Weighted clusters for the spin-1 XXZ model on a modulated simple cubic lattice, J = (1, 1, 0.2, 0.5), Δ = −0.5

Spins 1 sit on an infinite simple cubic lattice with a periodic pattern of couplings. Its 3D cell has two sites (A1, A2), and A1(1,0,0) is A1 shifted by (1,0,0) cells. Each cell's six bonds form four symmetry classes:
class 1, J₁ = 1: A1–A1(1,0,0), A2–A2(0,1,0) (making chains)
class 2, J₂ = 1: A1–A2(0,0,−1) (making dimers)
class 3, J₃ = 0.2: A1–A1(0,1,0), A2–A2(1,0,0) (making chains)
class 4, J₄ = 0.5: A1–A2 (making dimers)
H = Σ J (SˣᵢSˣⱼ + SʸᵢSʸⱼ + Δ SᶻᵢSᶻⱼ) counts each bond once, with Δ = −0.5 and ħ = 1. Bound the ground-state energy per site, e.

Bounds are rounded outwards (lower ones down, upper ones up), and the levels in the term-by-term sum down; a tiny safety margin can shift even round values. Unless stated otherwise, gaps and percentages come from the printed numbers.

Let t₁, t₂, t₃, t₄ be the means of ⟨SˣSˣ + SʸSʸ⟩ over each class and z₁, z₂, z₃, z₄ those of ⟨SᶻSᶻ⟩ over each class. Then e = t₁ + 0.5 t₂ + 0.2 t₃ + 0.25 t₄ − 0.5 z₁ − 0.25 z₂ − 0.1 z₃ − 0.125 z₄. One bond splits by its total Sᶻ, with levels 0.25 ± √2.0625, 0.5, −1, 1, −0.5 in classes 1 and 2; 0.05 ± √0.0825, 0.1, −0.2, 0.2, −0.1 in class 3; 0.125 ± √0.515625, 0.25, −0.5, 0.5, −0.25 in class 4. Term by term, e ≥ −(3/2) × 1.1862 − 0.2373 − (1/2) × 0.5931 > −2.3132.

Any state bounds e from above. These repeat a unit along the given cell vectors, perhaps with commuting or disjoint gates on top, so that interval arithmetic can evaluate them on the infinite lattice.
optimized unit | repeated by | e ≤
four unentangled spins | (1,1,0) (1,−1,0) (0,0,1) | −1.95 + 10⁻⁶
four spins with 12 commuting gates exp(−iθSᶻSᶻ), one a bond, in local axes | (1,1,0) (1,−1,0) (0,0,1) | −1.9651
one 8-site cluster | (2,0,0) (1,1,1) (0,2,0) | −1.9605
two 8-site clusters joined by eight 2-site gates | (2,−2,0) (1,1,1) (1,1,−1) | −1.9657

For Anderson's cluster bound, spread one cell's total couplings, 2 for t₁, 1 for t₂, 0.4 for t₃, 0.5 for t₄, −1 for z₁, −0.5 for z₂, −0.2 for z₃ and −0.25 for z₄, over the matching terms in a cluster, to make an operator W. Averaged over its symmetry copies, ⟨W⟩ = 2e in the ground state, so e ≥ λ/2 for its lowest eigenvalue λ. The weights can be tuned, and other terms added with weights that cancel over equivalent places, since neither changes that average. These are four of 19 clusters tried with tuned weights, each the best trade-off of bound and simplicity in its size range, except III, picked as a weaker contrast:
I, a square with two of its 16 neighbours: A1, A2, A2(1,0,0), A1(1,0,0), A2(0,0,−1), A2(1,0,−1)
II, A1 with its six neighbours: A1, A2(0,0,−1), A2, A1(0,1,0), A1(0,−1,0), A1(1,0,0), A1(−1,0,0)
III, a square with three of its 16 neighbours: A1, A1(1,0,0), A2(1,0,−1), A2(0,0,−1), A1(−1,0,0), A2(−1,0,−1), A1(1,0,−1)
IV, A1 with its six neighbours and two further sites: A1, A2(0,0,−1), A2, A1(0,1,0), A1(0,−1,0), A1(1,0,0), A1(−1,0,0), A2(0,1,−1), A2(0,−1,−1)

The table has certified lower bounds on e, with the number of free weights in brackets. The gap is from a row's best bound to the best trial state's energy, relative to that energy's magnitude, 1.9657.
cluster | sites | bonds by class | equal weights | tuned weights | added one- and two-site terms | added three-site terms | gap | seconds
I | 6 | 1+2+2+2 | −2.0637 | −2.0623 (2) | −2.0616 (5) | none free | 4.9% | 0.5
II | 7 | 2+1+2+1 | −2.0330 | none free | −2.0306 (10) | none free | 3.3% | 1
III | 7 | 2+3+2+1 | −2.0508 | −2.0462 (8) | −2.0404 (30) | −2.0404 (108) | 3.8% | 6
IV | 9 | 4+3+2+1 | −2.0262 | −2.0163 (4) | −2.0148 (23) | not run | 2.5% | 13
On IV, tuned weights close 16% of the gap from −2.0262 and added one- and two-site terms 2.5%.

Number the sites of IV from 1 to 9. Each row's terms share its weight evenly.
for | terms | equal weight | mean in a ground state of that W | tuned weight
t₁ | 1–6, 1–7 | 1 | −1.092 | 0.9
t₁ | 2–8, 2–9 | 1 | −1.100 | 1.1
t₂ | 1–2 | 1/3 | −1.019 | 1.1
t₂ | 4–8, 5–9 | 2/3 | −1.122 | −0.1
t₃ | 1–4, 1–5 | 0.4 | −1.030 | 0.4
t₄ | 1–3 | 0.5 | −1.092 | 0.5
z₁ | 1–6, 1–7 | −0.5 | −0.093 | −0.2
z₁ | 2–8, 2–9 | −0.5 | −0.110 | −0.8
z₂ | 1–2 | −1/6 | −0.046 | −0.7
z₂ | 4–8, 5–9 | −1/3 | −0.129 | 0.2
z₃ | 1–4, 1–5 | −0.2 | −0.048 | −0.2
z₄ | 1–3 | −0.25 | −0.093 | −0.25
Equal weights let t₂ be −1.122 on 4–8 but −1.019 on the equivalent 1–2. Tuning gives these two terms the weights −0.050 and 1.1, and both means become −1.068 in a mixture of the tuned W's lowest states. For total Sᶻ = 0, 1, 2, 3, 4, W's lowest levels are −4.0330, −4.0152, −3.9605, −3.8654, −3.7247, and no other sector goes below the least of them. With these rounded weights, interval Cholesky factorization proves W ≥ −4.0330, so e ≥ −2.0165. The table's −2.0163 comes from a separate certificate, with the weights tuned to seven decimals.

That optimum still tells apart operators that the lattice makes equivalent. Added terms equalize the sets (a) and (b) in turn, each the best of up to four tried, using six of the 19 further free weights.
set | added terms | mean just before its turn | weight
(a) | (Sᶻ₁)² | 0.483 | 0.14
(a) | (Sᶻ₂)² | 0.471 | −0.07
(a) | (Sᶻ₃)² | 0.467 | −0.02
(a) | (Sᶻ₄)², (Sᶻ₅)² | 0.469 | 0.01
(a) | (Sᶻ₆)², (Sᶻ₇)² | 0.469 | 0.04
(a) | (Sᶻ₈)², (Sᶻ₉)² | 0.460 | −0.1
(b) | Sᶻ₆Sᶻ₇ | −0.055 | 0.05
(b) | Sᶻ₈Sᶻ₉ | −0.092 | −0.05
The twelve earlier weights are now 0.23, 1.77, 1.25, −0.25, 0.4, 0.5, 0.44, −1.44, −0.82, 0.32, −0.2, −0.25. With this rounding, W ≥ −4.0304, so e ≥ −2.0152, a gain of 0.0013. With unrounded weights, the two steps bring 51% and 49% of the gain. The table's −2.0148 comes from a separate certificate, with all 23 free weights tuned to seven decimals.

The best lower bound is the table's entry for IV with added one- and two-site terms, whose certificate isn't printed. So −2.0148 ≤ e ≤ −1.9657, which is 0.0157 to 0.0648 below the unentangled state's −1.95. Quantum Monte Carlo on 1200 sites at temperature 1/20 gives an uncertified −1.9703 ± 0.0008, 91% of the way from the lower bound to the upper.
uncertified mean | optimum of cluster IV | best trial state | difference × coefficient in e
t₁ | −1.0795 | −1.0325 | 0.0470
t₂ | −1.0710 | −1.0349 | 0.0181
t₃ | −1.0373 | −0.9944 | 0.0086
t₄ | −1.0578 | −0.9884 | 0.0174
z₁ | −0.0822 | −0.0394 | −0.0214
z₂ | −0.0771 | −0.0404 | −0.0092
z₃ | −0.0426 | −0.0044 | −0.0038
z₄ | −0.0600 | 0.0000 | −0.0075
The last column adds up to 0.0492, which differs from cluster IV's gap of 0.0491 owing to rounding.

Reusing cluster II, without added terms, at other values of Δ gives these bounds, beside some of its uncertified means:
Δ | e ≥ | z₁ | z₂ | z₃ | z₄
−1.1 | −2.1451 | 1.00 | 1.00 | 1.00 | 1.00
−0.9 | −1.9654 | −0.08 | −0.08 | −0.07 | −0.08
−0.7 | −1.9980 | −0.09 | −0.09 | −0.06 | −0.07
−0.3 | −2.0704 | −0.11 | −0.11 | −0.04 | −0.07
−0.1 | −2.1100 | −0.12 | −0.12 | −0.03 | −0.07
0.3 | −2.1966 | −0.14 | −0.14 | −0.02 | −0.06
Used as a trial state at another Δ, the original ground state has energy e + (z₁ + 0.5 z₂ + 0.2 z₃ + 0.25 z₄)(Δ + 0.5), which can't be below that row's bound. Since e ≤ −1.9657, Δ = 0.3 gives z₁ + 0.5 z₂ + 0.2 z₃ + 0.25 z₄ ≥ (−2.1966 + 1.9657)/0.8 ≥ −0.289 and Δ = −0.9 gives z₁ + 0.5 z₂ + 0.2 z₃ + 0.25 z₄ ≤ (−1.9654 + 1.9657)/(−0.4) ≤ 0.000.